A sum of squares for a cluster–Ising model on a tree of eight sites

Each site has a spin ½ with Pauli matrices X, Y, Z, and a string is a product of these. Enclose the lowest eigenvalue E₀ of
  (a) H = −X₁Z₂ − Z₁X₂Z₃Z₄ − Z₂X₃ − Z₂X₄Z₅Z₆ − Z₄X₅ − Z₄X₆Z₇Z₈ − Z₆X₇ − Z₆X₈ − 3Z₁Z₂ − 3Z₂Z₃ − 3Z₂Z₄ − 3Z₄Z₅ − 3Z₄Z₆ − 3Z₆Z₇ − 3Z₆Z₈
  (b) H = −X₁Z₂ − Z₁X₂Z₃Z₄ − Z₂X₃ − Z₂X₄Z₅Z₆ − Z₄X₅ − Z₄X₆Z₇Z₈ − Z₆X₇ − Z₆X₈ − Z₁Z₂ − Z₂Z₃ − Z₂Z₄ − Z₄Z₅ − Z₄Z₆ − Z₆Z₇ − Z₆Z₈

Bounds are rounded outwards (lower ones down, upper ones up). Unless stated otherwise, percentages come from the rounded numbers as printed.

(a) Giving each term its own lowest eigenvalue, E₀ ≥ −29. The aim is to write the energy as a constant plus squares A†A, whose means cannot be negative. H is unchanged by the site permutations (1 7 3 8)(2 6) and (1 3). Average the ground state over the group that these generate, and write ≃ between operators that then have equal means. Then H ≃ −4X₁Z₂ − 2Z₁X₂Z₃Z₄ − Z₂X₄Z₅Z₆ − Z₄X₅ − 12Z₁Z₂ − 6Z₂Z₄ − 3Z₄Z₅. In A†A, two strings with real coefficients leave a cross term only if they commute, and a relative factor i reverses that. Take
  A₁ = X₁Z₂ − 6Z₁X₂Z₃Z₄ − iY₃ − 6iZ₁Y₂Z₃
    A₁†A₁ = 74 − 12Y₁Y₂Z₃Z₄ + 12Z₁X₂X₃Z₄ − 72Z₂Z₄
  A₂ = 6 − X₁Z₂ − Z₁X₂Z₃Z₄ − 6Z₁Z₂ + iY₁
    A₂†A₂ = 75 − 24X₁Z₂ − 12Z₁X₂Z₃Z₄ − 70Z₁Z₂ + 2Y₁Y₂Z₃Z₄ − 2X₁X₂Z₃Z₄ ≃ 75 − 24X₁Z₂ − 12Z₁X₂Z₃Z₄ − 70Z₁Z₂ + 2Y₁Y₂Z₃Z₄ − 2Z₁X₂X₃Z₄
  A₃ = 3Z₄Z₆ − X₅Z₆ − 3Z₅Z₆
    A₃² = 19 − 6Z₄X₅ − 18Z₄Z₅
  A₄ = 4 − Z₂X₄Z₅Z₆ − 4Z₂Z₄
    A₄² = 33 − 8Z₂X₄Z₅Z₆ − 32Z₂Z₄
Let W = 2A₁†A₁ + 12A₂†A₂ + 12A₃² + 9A₄², and compare it with the energy term by term:
operator | coefficient in W | in 72H
X₁Z₂ | 12·(−24) = −288 | −288
Z₁X₂Z₃Z₄ | 12·(−12) = −144 | −144
Z₂X₄Z₅Z₆ | 9·(−8) = −72 | −72
Z₄X₅ | 12·(−6) = −72 | −72
Z₁Z₂ | 12·(−70) = −840 | −864
Z₂Z₄ | 2·(−72) + 9·(−32) = −432 | −432
Z₄Z₅ | 12·(−18) = −216 | −216
Y₁Y₂Z₃Z₄ | 2·(−12) + 12·2 = 0 | 0
Z₁X₂X₃Z₄ | 2·12 + 12·(−2) = 0 | 0
1 | 2·74 + 12·75 + 12·19 + 9·33 = 1573 | 0
So 72H ≃ W − 1573 − 24Z₁Z₂. As ⟨W⟩ ≥ 0 and no string's mean exceeds 1 in size, E₀ ≥ (−1573 − 24)/72 = −1597/72 ≥ −22.1806.

For an upper bound, take these blocks side by side (unnormalized, with Z = 1 on ↑):
  6|↑↑↑⟩ + |↑↑↓⟩ + |↓↑↑⟩ on sites 1, 2 and 3, with ⟨Z₂⟩ = 1, ⟨X₁Z₂⟩ = ⟨Z₂X₃⟩ = 6/19, ⟨Z₁Z₂⟩ = ⟨Z₂Z₃⟩ = 18/19, ⟨Z₁X₂Z₃⟩ = 0
  5|↑↑⟩ + |↑↓⟩ on sites 4 and 5, with ⟨Z₄⟩ = 1, ⟨X₄Z₅⟩ = 0, ⟨Z₄X₅⟩ = 5/13, ⟨Z₄Z₅⟩ = 12/13
  6|↑↑↑⟩ + |↑↑↓⟩ + |↑↓↑⟩ on sites 6, 7 and 8, with ⟨Z₆⟩ = 1, ⟨Z₆X₇⟩ = ⟨Z₆X₈⟩ = 6/19, ⟨Z₆Z₇⟩ = ⟨Z₆Z₈⟩ = 18/19, ⟨X₆Z₇Z₈⟩ = 0
A term's mean is the product of its parts' means in the blocks. This gives ⟨H⟩ = −6/19 − 6/19 − 5/13 − 6/19 − 6/19 − 3·(18/19) − 3·(18/19) − 3 − 3·(12/13) − 3 − 3·(18/19) − 3·(18/19) = −5381/247 ≤ −21.7854.

Hence −22.1806 ≤ E₀ ≤ −21.7854, a gap of 1.8% of the trial energy's depth below the spectrum's mean (at 0). Numerically (uncertified) E₀ ≈ −21.9885, so the upper bound has 51% of the slack. Of the unrounded lower bound's slack in the ground state, in shares rounded to add up, the squares in turn hold 30%, 14%, 11%, 35%, and the leftover terms 10%.

(b) Term by term, E₀ ≥ −15. Average as before. Then H ≃ −4X₁Z₂ − 2Z₁X₂Z₃Z₄ − Z₂X₄Z₅Z₆ − Z₄X₅ − 4Z₁Z₂ − 2Z₂Z₄ − Z₄Z₅. Take
  A₁ = 2 − 3Z₁X₂Z₃Z₄ − iY₃ − 2iZ₁Y₂Z₃
    A₁†A₁ = 18 − 12Z₁X₂Z₃Z₄ + 6Z₁X₂X₃Z₄ − 12Z₂Z₄
  A₂ = 6 − 4X₁Z₂ − 4Z₁Z₂ + iY₂Z₃Z₄
    A₂†A₂ = 69 − 48X₁Z₂ − 48Z₁Z₂ − 8X₁X₂Z₃Z₄ − 8Z₁X₂Z₃Z₄ ≃ 69 − 48X₁Z₂ − 48Z₁Z₂ − 8Z₁X₂X₃Z₄ − 8Z₁X₂Z₃Z₄
  A₃ = 10Z₂Z₄ − 2iY₅ − 9Z₂X₅ − 3Z₂Z₅
    A₃†A₃ = 194 − 180Z₄X₅ − 60Z₄Z₅ − 36Z₂Z₅ + 12Z₂X₅
  A₄ = 5 − 3Z₂X₄Z₅Z₆ − 2Z₂Z₄ − 2Z₄Z₅
    A₄² = 42 − 30Z₂X₄Z₅Z₆ − 20Z₂Z₄ − 20Z₄Z₅ + 8Z₂Z₅
Let W = 20A₁†A₁ + 15A₂†A₂ + A₃†A₃ + 6A₄²:
operator | in W | in 180H
X₁Z₂ | 15·(−48) = −720 | −720
Z₁X₂Z₃Z₄ | 20·(−12) + 15·(−8) = −360 | −360
Z₂X₄Z₅Z₆ | 6·(−30) = −180 | −180
Z₄X₅ | −180 | −180
Z₁Z₂ | 15·(−48) = −720 | −720
Z₂Z₄ | 20·(−12) + 6·(−20) = −360 | −360
Z₄Z₅ | −60 + 6·(−20) = −180 | −180
Z₁X₂X₃Z₄ | 20·6 + 15·(−8) = 0 | 0
Z₂Z₅ | −36 + 6·8 = 12 | 0
Z₂X₅ | 12 | 0
1 | 20·18 + 15·69 + 194 + 6·42 = 1841 | 0
So 180H ≃ W − 1841 − 12Z₂Z₅ − 12Z₂X₅. Thus E₀ ≥ (−1841 − 12 − 12)/180 = −373/36 ≥ −10.3612.

For an upper bound, take these blocks side by side:
  7|↑↑↑⟩ + 3|↑↑↓⟩ + |↑↓↑⟩ − |↑↓↓⟩ + 3|↓↑↑⟩ + |↓↑↓⟩ − |↓↓↑⟩ + |↓↓↓⟩ on sites 1, 2 and 3, with ⟨Z₂⟩ = 8/9, ⟨X₁Z₂⟩ = ⟨Z₂X₃⟩ = 13/18, ⟨Z₁Z₂⟩ = ⟨Z₂Z₃⟩ = 2/3, ⟨Z₁X₂Z₃⟩ = 7/18
  7|↑↑⟩ + 3|↑↓⟩ + |↓↑⟩ − |↓↓⟩ on sites 4 and 5, with ⟨Z₄⟩ = 14/15, ⟨X₄Z₅⟩ = 1/3, ⟨Z₄X₅⟩ = 11/15, ⟨Z₄Z₅⟩ = 2/3
  7|↑↑↑⟩ + 3|↑↑↓⟩ + 3|↑↓↑⟩ + |↑↓↓⟩ + |↓↑↑⟩ − |↓↑↓⟩ − |↓↓↑⟩ + |↓↓↓⟩ on sites 6, 7 and 8, with ⟨Z₆⟩ = 8/9, ⟨Z₆X₇⟩ = ⟨Z₆X₈⟩ = 13/18, ⟨Z₆Z₇⟩ = ⟨Z₆Z₈⟩ = 2/3, ⟨X₆Z₇Z₈⟩ = 7/18
This gives ⟨H⟩ = −13/18 − (7/18)·(14/15) − 13/18 − (8/9)·(1/3)·(8/9) − 11/15 − (14/15)·(7/18) − 13/18 − 13/18 − 2/3 − 2/3 − (8/9)·(14/15) − 2/3 − (14/15)·(8/9) − 2/3 − 2/3 ≤ −9.6041.

Hence −10.3612 ≤ E₀ ≤ −9.6041, a gap of 7.9% of the trial energy's depth below the spectrum's mean (at 0). Numerically E₀ ≈ −9.9283, so the lower bound has 57% of the slack. The squares hold 36%, 9%, 6%, 33%, and the leftover terms 16%.